Can H₅⁴⁺ as a trigonal bipyramid hold together at any size?

Nuclei 1–3 (charge 1) are at height z = 0, 0.6a from the z axis, at azimuths 0°, 120° and 240°; nucleus 4 (charge 1) is at (0,0,0.8a); nucleus 5 (charge 1) is at (0,0,−0.8a). They are held fixed. An electron in ℝ³, at distances r₁, …, r₅ from them, has H = −½Δ − 1/r₁ − … − 1/r₅ in atomic units. Does its ground energy E(a), plus the nuclear repulsion, ever fall below hydrogen's −0.5? If the charges are multiplied by t, below which t* does some size fall under the scaled atom's −0.5t²?

Bounds are rounded outwards (lower ones down, upper ones up), with coefficients of −1/a² rounded up and sizes after "up to" rounded down. The gap comes from the printed bounds.

The point group D₃h makes the sites within {1–3} and {4,5} equivalent. The repulsion is u/a with u = 6/1 + 3/1.04 + 1/1.6, which with exact distances is between 9.51 and 9.52. So H₅⁴⁺ can be bound only where B = a(−0.5 − E) exceeds u.

Large a. For any vector field F, ‖∇ψ + Fψ‖² ≥ 0 shows that E is above the least value of W = potential + ½div F − ½F². Take F radial, of size Z(1 − r²/(0.5a)²), within 0.5a of each nucleus Z, and zero elsewhere. There the other charges Z′, at distances xa, attract by at most Φ/a + Gr/a², with Φ = Σ Z′/x and G = Σ Z′/(x(x − 0.5)). So W ≥ −Z²/2 − Φ/a − Gr/a² + (Z²r²/2 − 2Zr)/(0.5a)². Minimizing over r leaves −Z²/2 − Φ/a − (2 + 0.25G/Z)²/(0.5a²). Outside, W is harmonic, and it jumps up on leaving a sphere, so it is no lower. With exact distances and Φ and G rounded up, E is above the least of these:
site 1: Φ = 2/1 + 2/1.04 ≈ 3.93 and G = 2/(1×0.5) + 2/(1.04×0.539) ≈ 7.57, giving −0.5 − 3.93/a − 30.4/a²;
site 4: Φ = 3/1 + 1/1.6 ≈ 3.63 and G = 3/(1×0.5) + 1/(1.6×1.1) ≈ 6.57, giving −0.5 − 3.63/a − 26.6/a².

Small a. E rises with a (Lieb–Simon) from the united atom's −12.5, so B ≤ u up to a = 9.51/12 ≥ 0.79. Birman–Schwinger floors carry that on. They keep 3 shells of Sturmians a site, and overstate the attraction by giving all later shells the next one's strength, 1/4:
E(0.79) ≥ −5.43 covers a ≤ 9.51/4.93, so up to 1.9.
E(1.9) ≥ −3.01 covers a ≤ 9.51/2.51, so up to 3.7.
E(3.7) ≥ −2.06 covers a ≤ 9.51/1.56, so up to 6.
From 6 on, the large-a formula gives B ≤ 9.0 ≤ 9.51. So no size of this H₅⁴⁺ is bound. With 1 and 2 shells the steps only get to 2.3 and 4.2. It takes 3 steps with 3 shells (30 ms) and 3 steps with 4 shells (30 ms).

Charges times t, at size a/t, have t² times the energy and t³ times the repulsion, so t* = sup B/u. (Below it the cluster beats one atom and bare nuclei, though it may still break up in other ways.) The floors below use 18 shells, or where starred Neumann bracketing with a sphere around each nucleus. Between rows E rises, and a²E lies above its chord, being a minimum of functions linear in a. That gives a ceiling on B throughout the stretch from the row before. The last column, from Gaussians, is uncertified.
a | E ≥ | B ≤ | B ≤, throughout | B ≈
0.5 | −6.976 | 3.24 | 3.49 | 3.24
1 | −4.657 | 4.16 | 4.16 | 4.16
1.5 | −3.519 | 4.53 | 4.53 | 4.53
2 | −2.842 | 4.69 | 4.69 | 4.68
2.5 | −2.392 | 4.73 | 4.74 | 4.73
3 | −2.071 | 4.72 | 4.74 | 4.71
4 | −1.646 | 4.59 | 4.72 | 4.58
5 | −1.381 | 4.41 | 4.59 | 4.40
6 | −1.207 | 4.25 | 4.41 | 4.22
8 | −1.010 | 4.08 | 4.26 | 4.01
10 | −0.9090 | 4.09 | 4.15 | 3.95
12 | −0.8486 | 4.19 | 4.20 | 3.94
15 | −0.7943 | 4.42 | 4.43 | 3.93
20 | −0.7512 | 5.03 | 5.04 | 3.93
25 | −0.7024* | 5.06 | 5.19 | 3.93
Beyond 25, the large-a formula gives B ≤ 5.15. At a = 2.5 a Sturmian trial function has E ≤ −2.389, so B reaches 4.72. The ceiling 5.19 comes from 20 ≤ a ≤ 25, where B is really about 3.93, so most of the slack there is in the floors. So 4.72/9.52 ≤ t* ≤ 5.19/9.51, or t* is in [0.495, 0.546], a gap of 10% of the lower end.